One electron in BH₄⁸⁺, with neighbouring nuclei 0.5 bohr apart

Nuclei of charges 5, 1, 1, 1 and 1 are fixed with the last four 0.5 bohr from the first, along ±x and ±y. In atomic units and in the continuum, an electron has h = −∇²/2 − Σ Zₖ/rₖ. Bound its lowest level E.

Final and intermediate bounds are rounded outwards (lower ones down, upper ones up), with their coefficients and those of P rounded in the safe direction and distances between nuclei down. Gaps come from the printed bounds.

1. The united atom. With kinetic shares 5/9, 1/9, 1/9, 1/9, 1/9, h is an average of atoms of charge 9, so E ≥ −9²/2 = −40.5.

2. One function on each nucleus. With K = (κ² − ∇²)/2, each 1/rₖ is K/κ on e^(−κrₖ) and at most K/(2κ) on its K-orthogonal complement (Coulomb Sturmians). In K's inner product their normalized overlap is S = (1 + κd)e^(−κd) at distance d. So h's nth level is at least −κ²/2 if Σ Zₖ + λₙ ≤ 2κ, where λₙ is the nth largest eigenvalue of SₖₗZₗ.
At κ = 7.05, S is at most 0.1333 (d = 0.5), 0.0410 (d = 0.5√2) and 0.0070 (d = 1), and λ₁ is at most the largest row sum with the weights 1, 0.17, 0.17, 0.17, 0.17:
nucleus 1: 5 + 0.68·0.1333 ≤ 5.091
nuclei 2, 3, 4 and 5: 1 + (5·0.1333 + 0.34·0.0410 + 0.17·0.0070)/0.17 ≤ 5.010
As 9 + 5.091 ≤ 2·7.05, E ≥ −7.05²/2 ≥ −24.86.

3. Sharing between pairs of nuclei. Take a charge 1 from each end of 1–2, 1–3, 1–4, 1–5, and share the kinetic energy in proportion to charge. That makes h an average of diatomics h′ with charges 9/2 and 9/2, and of atoms of charge 9 with weight 1/9. Let R be a diatomic's length, and r₁ and r₂ the distances to its ends. Put ξ = (r₁ + r₂)/R, η = (r₂ − r₁)/R, x = η² and ψ = (ξ + c)^σ·e^(−pξ)P(x), with σ = 9R/(2p) − 1. Then h′ψ/ψ + 2p²/R² = (GP/P − f)/(2r₁r₂), where y = 1/(ξ + c),
f = σ[2pc + σ + 1 − 2(p(c² − 1) + cσ)y + (σ − 1)(c² − 1)y²] and GP = (1 − x)(p²P − 2P′ − 4xP″) + 4xP′.
By Barta's inequality, P > 0 and GP ≥ P·max f prove that h′ is at least −2p²/R². P comes from the power series, and a polynomial is nonnegative on [0, 1] if its coefficients' running sums are.
R = 0.5, p = 1.63: σ = 4.5/3.26 − 1 ≈ 0.38037, and c = 0.9 gives f ≤ 1.642 − 0.024y + 0.045y² ≤ 1.642 for 0 < y ≤ 1/1.9. P = 1 + 0.507x + 0.075x² has GP − 1.642P = 0.0009 − 0.0003457x + 0.2290692x² − 0.1992675x³, with running sums 0.0009, 0.0005543, 0.2296235, 0.030356. So h′ ≥ −2·1.63²/0.5² ≥ −21.26.
Hence E ≥ −(1/9)(81/2) − (8/9)·21.26 = −10529/450 ≥ −23.40.

4. A ball around each nucleus. For any vector field F, −∇² ≥ div F − F². Take F outward, of size Z(1 − x²) with x = r/a, in disjoint balls of radius a, and zero outside. In a ball that leaves the potential −W, with W ≤ Z²(1 − x²)²/2 + 2Zx/a + Σ Zₖ/(dₖ − ax), summed over the other nuclei at distances dₖ. That sum is convex, so it lies below its chord. The resulting quartic is convex for x ≥ 0.6, and below that x² − x⁴/2 ≥ 0.82x². Outside the balls the attraction is harmonic, so it peaks on a surface, where it's below W. Hence E ≥ −max W.
Nucleus 1, a = 0.3: the chord runs from 4/0.5 = 8 to 4/0.2 = 20, so
W ≤ 20.5 + 45.34x − 25x² + 25x⁴/2 ≤ max(20.5 + 0.6·45.34 − 0.36·20.5, 53.34) = 53.34.
Nuclei 2, 3, 4 and 5, a = 0.2: the chord runs from 5/0.5 + 2/0.7071 + 1 ≤ 13.83 to 5/0.3 + 2/0.5071 + 1/0.8 ≤ 21.87, so
W ≤ 14.33 + 18.04x − x² + x⁴/2 ≤ max(14.33 + 0.6·18.04 − 0.36·0.82, 31.87) = 31.87.
So E ≥ −53.34.

5. A trial state. Put e^(−s) at nucleus 1, with s = 5.1r. Its kinetic energy is (1/2)·5.1², and its potential is 5.1·v(s), with v = 1/s − (1/s + 1)e^(−2s).
Charge 5 at the centre: v = 1.
Charge 4 at distance 0.5: s = 2.55 and v ≥ 0.38366.
So E ≤ (1/2)·5.1² − 5.1·(5 + 4·0.38366) ≤ −20.32.

Result: −23.40 ≤ E ≤ −20.32. Relative to the trial state's total binding, 20.32, the gaps are 99.3% (united atom), 22.3% (Sturmians), 15.2% (pairs of nuclei) and 162.5% (balls). The nuclei repel by 20/0.5 + 4/(0.5√2) + 2 ≥ 47.65, so the total is at least 24.25, above the −25/2 of separated nuclei.

Second case. Nuclei of charges 5, 1, 1, 1 and 1 are fixed with the last four 1.2 bohr from the first, along ±x and ±y.

1. The united atom. As in the last case.

2. A ball around each nucleus.
Nucleus 1, a = 0.72: the chord runs from 4/1.2 ≤ 3.334 to 4/0.48 ≤ 8.334, so
W ≤ 15.834 + 18.89x − 25x² + 25x⁴/2 ≤ max(15.834 + 18.89²/(4·20.5), 22.224) ≤ 22.23.
Nuclei 2, 3, 4 and 5, a = 0.48: the chord runs from 5/1.2 + 2/1.697 + 1/2.4 ≤ 5.762 to 5/0.72 + 2/1.217 + 1/1.92 ≤ 9.109, so
W ≤ 6.262 + 7.514x − x² + x⁴/2 ≤ max(6.262 + 0.6·7.514 − 0.36·0.82, 13.276) ≤ 13.28.
So E ≥ −22.23.

3. A trial state. Put e^(−s) at nucleus 1, with s = 5r. Its kinetic energy is (1/2)·5², and its potential is 5·v(s), with v = 1/s − (1/s + 1)e^(−2s).
Charge 5 at the centre: v = 1.
Charge 4 at distance 1.2: s = 6 and v ≥ 0.16665.
So E ≤ (1/2)·5² − 5·(5 + 4·0.16665) ≤ −15.83.

Result: −22.23 ≤ E ≤ −15.83. Relative to the trial state's total binding, 15.83, the gaps are 156% (united atom) and 40.4% (balls). The nuclei repel by 20/1.2 + 4/(1.2√2) + 2/2.4 ≥ 19.85, so the total is at least −2.38, above the −25/2 of separated nuclei.

Third case. Nuclei of charges 5, 1, 1, 1 and 1 are fixed with the last four 3 bohr from the first, along ±x and ±y.

1. The united atom. As in the last case.

2. A ball around each nucleus.
Nucleus 1, a = 1.8: the chord runs from 4/3 ≤ 1.334 to 4/1.2 ≤ 3.334, so
W ≤ 13.834 + 7.556x − 25x² + 25x⁴/2 ≤ max(13.834 + 7.556²/(4·20.5), 8.89) ≤ 14.54.
Nuclei 2, 3, 4 and 5, a = 1.2: the chord runs from 5/3 + 2/4.242 + 1/6 ≤ 2.305 to 5/1.8 + 2/3.042 + 1/4.8 ≤ 3.644, so
W ≤ 2.805 + 3.006x − x² + x⁴/2 ≤ max(2.805 + 0.6·3.006 − 0.36·0.82, 5.311) ≤ 5.32.
So E ≥ −14.54.

3. A trial state. Put e^(−s) at nucleus 1, with s = 5r. Its kinetic energy is (1/2)·5², and its potential is 5·v(s), with v = 1/s − (1/s + 1)e^(−2s).
Charge 5 at the centre: v = 1.
Charge 4 at distance 3: s = 15 and v ≥ 0.066666.
So E ≤ (1/2)·5² − 5·(5 + 4·0.066666) ≤ −13.83.

Result: −14.54 ≤ E ≤ −13.83. Relative to the trial state's total binding, 13.83, the gaps are 193% (united atom) and 5.1% (balls). The nuclei repel by 20/3 + 4/(3√2) + 2/6 ≥ 7.94, so the total is at least −6.6, above the −25/2 of separated nuclei.